A renormalized lower bound for a spin-½ chain with XYY, YYX, XZ, ZX and YY terms

Each site n ∈ ℤ has a spin ½, with Pauli matrices Xₙ, Yₙ, Zₙ, and

H = Σₙ [−XₙYₙ₊₁Yₙ₊₂ − YₙYₙ₊₁Xₙ₊₂ + 0.5 (XₙZₙ₊₁ + ZₙXₙ₊₁) − YₙYₙ₊₁].

Bound the ground-state energy per site, e, by consistent marginals that a matrix-product tensor compresses.

Bounds are rounded outwards (lower ones down, upper ones up). Gaps come from the printed numbers.

Take the matrix-product state with A(↑) = [[5, −6], [6, 3]] and A(↓) = [[9, 2], [−2, −1]]. On the entries 11, 12, 22 of a symmetric M, its transfer map M → ΣAMAᵀ is [[106, −24, 40], [12, −34, −20], [40, 40, 10]], with leading eigenvalue 120.24. Contracting with the left and right fixed points [[0.728, −0.021], [−0.021, 0.272]] and [[0.728, 0.021], [0.021, 0.272]] (shown rounded) gives ⟨XₙYₙ₊₁Yₙ₊₂⟩ = 0.43445, ⟨YₙYₙ₊₁Xₙ₊₂⟩ = 0.43445, ⟨XₙZₙ₊₁⟩ = −0.53560, ⟨ZₙXₙ₊₁⟩ = −0.53560 and ⟨YₙYₙ₊₁⟩ = 0.51277, so e ≤ −1.9172. Bond dimension χ = 48 gives e ≤ −1.93735. The best product state found has −1.54194, which puts the correlation energy at about 0.39541. Gaps to −1.93735, in brackets below, are fractions of that.

Minimizing the energy over density matrices of a window whose left and right marginals agree gives e ≥ −2.444 on 3 sites (128%), −2.001 on 4 (16%), −1.964 on 5 (6.7%), −1.959 on 6 (5.5%) and −1.9407 on 7 (0.85%), the last in 3 s.

Beyond six sites, keep only ω = (1⊗W⊗1)ρ(1⊗W⊗1)ᵀ, of side 4χ², where W sends the inner spins to the product of their matrices: ↑↑ → [[−11, −48], [48, −27]], ↑↓ → [[57, 16], [48, 9]], ↓↑ → [[57, −48], [−16, 9]], ↓↓ → [[77, 16], [−16, −3]], and so on. If R and L multiply in one more spin's matrix on the right and on the left, the next length's ω′ ⪰ 0 has tr_right ω′ = (1⊗R)ω(1⊗R)ᵀ and tr_left ω′ = (L⊗1)ω(L⊗1)ᵀ. The true state meets all these conditions whatever the tensor, so each entry below is a lower bound on e. A column ends when it stalls, closes the gap or grows costly.

sites | side of ρ | the tensor above | a χ = 3 tensor with energy −1.925 | a χ = 4 tensor with energy −1.9334
8 | 256 | −1.9415 (1.0%), 0.3 s | −1.9409 (0.90%), 0.9 s | −1.9404 (0.77%), 4 s
12 | 4096 | −1.9402 (0.72%), 0.5 s | −1.9393 (0.49%), 2 s | −1.93827 (0.23%), 15 s
16 | 65536 | −1.9401 (0.70%), 0.6 s | −1.9391 (0.44%), 3 s | −1.93811 (0.19%), 29 s
24 | 2²⁴ | −1.9401 (0.70%), 0.9 s | −1.9391 (0.44%), 6 s | −1.93810 (0.19%), 55 s

Compression leaves a gap of 0.00075 at best in this table, 4.5 times smaller than the 0.00335 of seven full sites. A random χ = 2 tensor gives −1.9463 (2.3%) on 12 sites. Altogether −1.93810 ≤ e ≤ −1.93735. The lower bound comes from the table's entry for 24 sites and χ = 4, and the upper from the state with χ = 48, by separate certificates that are not printed.

uncertified mean | optimum on 24 sites, χ = 4 | a trial state of large χ
XₙYₙ₊₁Yₙ₊₂ | 0.4465 | 0.4456
YₙYₙ₊₁Xₙ₊₂ | 0.4465 | 0.4456
XₙZₙ₊₁ | −0.5072 | −0.5080
ZₙXₙ₊₁ | −0.5072 | −0.5080
YₙYₙ₊₁ | 0.5379 | 0.5382